A renormalized lower bound for the spin-½ XX chain with off-diagonal exchange

Each site n ∈ ℤ has a spin Sₙ of length ½ (ħ = 1), and

H = Σₙ [SˣₙSˣₙ₊₁ + SʸₙSʸₙ₊₁ + 0.5 (SᶻₙSˣₙ₊₁ + SˣₙSᶻₙ₊₁)].

Bound the ground-state energy per site, e, by consistent marginals that a matrix-product tensor compresses.

Bounds are rounded outwards (lower ones down, upper ones up). Gaps come from the printed numbers.

Turning every second spin by π about y makes the summand −SˣₙSˣₙ₊₁ + SʸₙSʸₙ₊₁ − 0.5 (SᶻₙSˣₙ₊₁ + SˣₙSᶻₙ₊₁), and all below is in that frame. Take the matrix-product state with A(↑) = [[10, −3], [−3, −3]] and A(↓) = [[7, 4], [4, −2]]. On the entries 11, 12, 22 of a symmetric M, its transfer map M → ΣAMAᵀ is [[149, −4, 25], [−2, −19, 1], [25, 2, 13]], with leading eigenvalue 153.49. Contracting with the fixed point [[0.849, −0.009], [−0.009, 0.151]] (shown rounded) on both sides gives ⟨SˣₙSˣₙ₊₁⟩ = 0.2003, ⟨SʸₙSʸₙ₊₁⟩ = −0.0848, ⟨SᶻₙSˣₙ₊₁⟩ = 0.0514 and ⟨SˣₙSᶻₙ₊₁⟩ = 0.0514, so e ≤ −0.3365. Bond dimension χ = 48 gives e ≤ −0.33847. The best product state found has −0.30178, which puts the correlation energy at about 0.03669. Gaps to −0.33847, in brackets below, are fractions of that.

Minimizing the energy over density matrices of a window whose left and right marginals agree gives e ≥ −0.50001 on 2 sites (440%), −0.368 on 3 (80%), −0.368 on 4 (80%), −0.350 on 5 (31%), −0.350 on 6 (31%) and −0.3435 on 7 (14%), the last in 3 s.

Beyond six sites, keep only ω = (1⊗W⊗1)ρ(1⊗W⊗1)ᵀ, of side 4χ², where W sends the inner spins to the product of their matrices: ↑↑ → [[109, −21], [−21, 18]], ↑↓ → [[58, 46], [−33, −6]], ↓↑ → [[58, −33], [46, −6]], ↓↓ → [[65, 20], [20, 20]], and so on. If R and L multiply in one more spin's matrix on the right and on the left, the next length's ω′ ⪰ 0 has tr_right ω′ = (1⊗R)ω(1⊗R)ᵀ and tr_left ω′ = (L⊗1)ω(L⊗1)ᵀ. The true state meets all these conditions whatever the tensor, so each entry below is a lower bound on e. A column ends when it stalls, closes the gap or reaches a preset length.

sites | side of ρ | the tensor above | a χ = 3 tensor with energy −0.33826 | a χ = 4 tensor with energy −0.33839
8 | 256 | −0.3435 (14%), 0.3 s | −0.3435 (14%), 0.9 s | −0.3435 (14%), 5 s
12 | 4096 | −0.3420 (9.6%), 0.4 s | −0.3401 (4.4%), 2 s | −0.3400 (4.2%), 14 s
16 | 65536 | −0.3418 (9.1%), 0.5 s | −0.33926 (2.2%), 4 s | −0.33906 (1.6%), 29 s
24 | 2²⁴ | −0.3418 (9.1%), 1 s | −0.33901 (1.5%), 6 s | −0.33874 (0.74%), 57 s
32 | 2³² | not run | −0.33900 (1.4%), 9 s | not run

Compression leaves a gap of 0.00027 at best in this table, 19 times smaller than the 0.00503 of seven full sites. A random χ = 2 tensor gives −0.3420 (9.6%) on 12 sites. Altogether −0.33874 ≤ e ≤ −0.33847. The lower bound comes from the table's entry for 24 sites and χ = 4, and the upper from the state with χ = 48, by separate certificates that are not printed.

uncertified mean, in the turned frame | optimum on 24 sites, χ = 4 | a trial state of large χ
SˣₙSˣₙ₊₁ | 0.1896 | 0.1911
SʸₙSʸₙ₊₁ | −0.1041 | −0.1011
SᶻₙSˣₙ₊₁ | 0.0450 | 0.0462
SˣₙSᶻₙ₊₁ | 0.0450 | 0.0462